Li²⁺ in a spherical cavity with a Robin wall: local-energy bounds

In atomic units, H = −½∇² − 3/r acts in the 3D continuum region r < 1, with ∂ψ/∂r = 0.25ψ at r = 1. Bound E, the second level with ℓ = 0, from both sides. Levels are counted within that sector.

Bounds are rounded outwards (lower ones down, upper ones up). Gaps come from the printed numbers.

Put r = x and write the radial function as f(x). On 0 < x < 1,
  Hf = [−x f″ − 2f′ − 6f]/(2x).
The boundary condition is f′(1) = (1/4)f(1). Any such f with one simple node and a bounded local energy e = Hf/f is the second eigenfunction of H − e, with eigenvalue 0, so E lies between the extremes of e. The node is put at x = 13/22. For e to stay finite, f needs f′(0) = −3f(0) (the cusp) and f″(13/22) = −(44/13)f′(13/22).

The simplest choice is f = 4932265 − 14796795x + 13897182x² − 5571544x³ + 888624x⁴ = (13 − 22x)(379405 − 496145x + 229384x² − 40392x³). Then e = (207603 − 284232x + 121176x²)/(379405 − 496145x + 229384x² − 40392x³), which is least near x = 0.62 and greatest at x = 1, so 0.5185 ≤ E ≤ 0.6166.

Degree 5 allows:
  f = (13 − 22x)(49348 − 64532x + 30311x² − 6215x³ + 484x⁴) = 641524 − 1924572x + 1813747x² − 747637x³ + 143022x⁴ − 10648x⁵,
  f′ = −1924572 + 3627494x − 2242911x² + 572088x³ − 53240x⁴,
  f″ = 3627494 − 4485822x + 1716264x² − 212960x³,
  2x·Hf = 664950x − 1910838x² + 1625382x³ − 538692x⁴ + 63888x⁵,
  e = (25575 − 30213x + 11385x² − 1452x³)/(49348 − 64532x + 30311x² − 6215x³ + 484x⁴).
Expand both polynomials in x^j(1 − x)^(4 − j):
j | numerator | denominator | ratio
0 | 25575 | 49348 | 0.5183
1 | 72087 | 132860 | 0.5426
2 | 74196 | 132803 | 0.5587
3 | 32979 | 58203 | 0.5666
4 | 5295 | 9396 | 0.5635
The denominators are positive, so f has no other zero and e is a weighted mean of the ratios. Rows 0 and 3, rounded outwards, prove 0.5182 ≤ E ≤ 0.5667.

The next level in the sector is Δ ≈ 18.6 higher. Polynomials that share a numerical solution's node, near x = 0.5904, are fitted to flatten e about its energy. Checked exactly, they give:
degree | lower | upper | gap/Δ | seconds
6 | 0.54818 | 0.54854 | 1.9e-5 | 0.01
8 | 0.54842724 | 0.54842772 | 2.6e-8 | 0.02

At E ≈ 0.5484 the eigenfunction's series begins 1 − 3x + 2.82x² − 1.13x³ + 0.186x⁴ + 0.00431x⁵, and f/641524 begins 1 − 3x + 2.83x² − 1.17x³ + 0.223x⁴ − 0.0166x⁵. The printed f of degree 5 has ⟨r⟩ ≈ 0.5601, against 0.5608 for the eigenfunction (both uncertified). Its bounds are 0.0026 Δ apart, while its mean energy is only 8.9e-7 Δ below E (from unrounded values). With the node held at 13/22, the fit of degree 8 gives only 0.532 ≤ E ≤ 0.568, a gap of 0.0019 Δ.

Local-energy bounds on the same level with ∂ψ/∂r = −σψ at r = 1:
σ | lower | upper
0 | 0.904 | 0.905
1 | 2.254 | 2.255
10 | 7.387 | 7.388
∞ (ψ = 0) | 10.005 | 10.006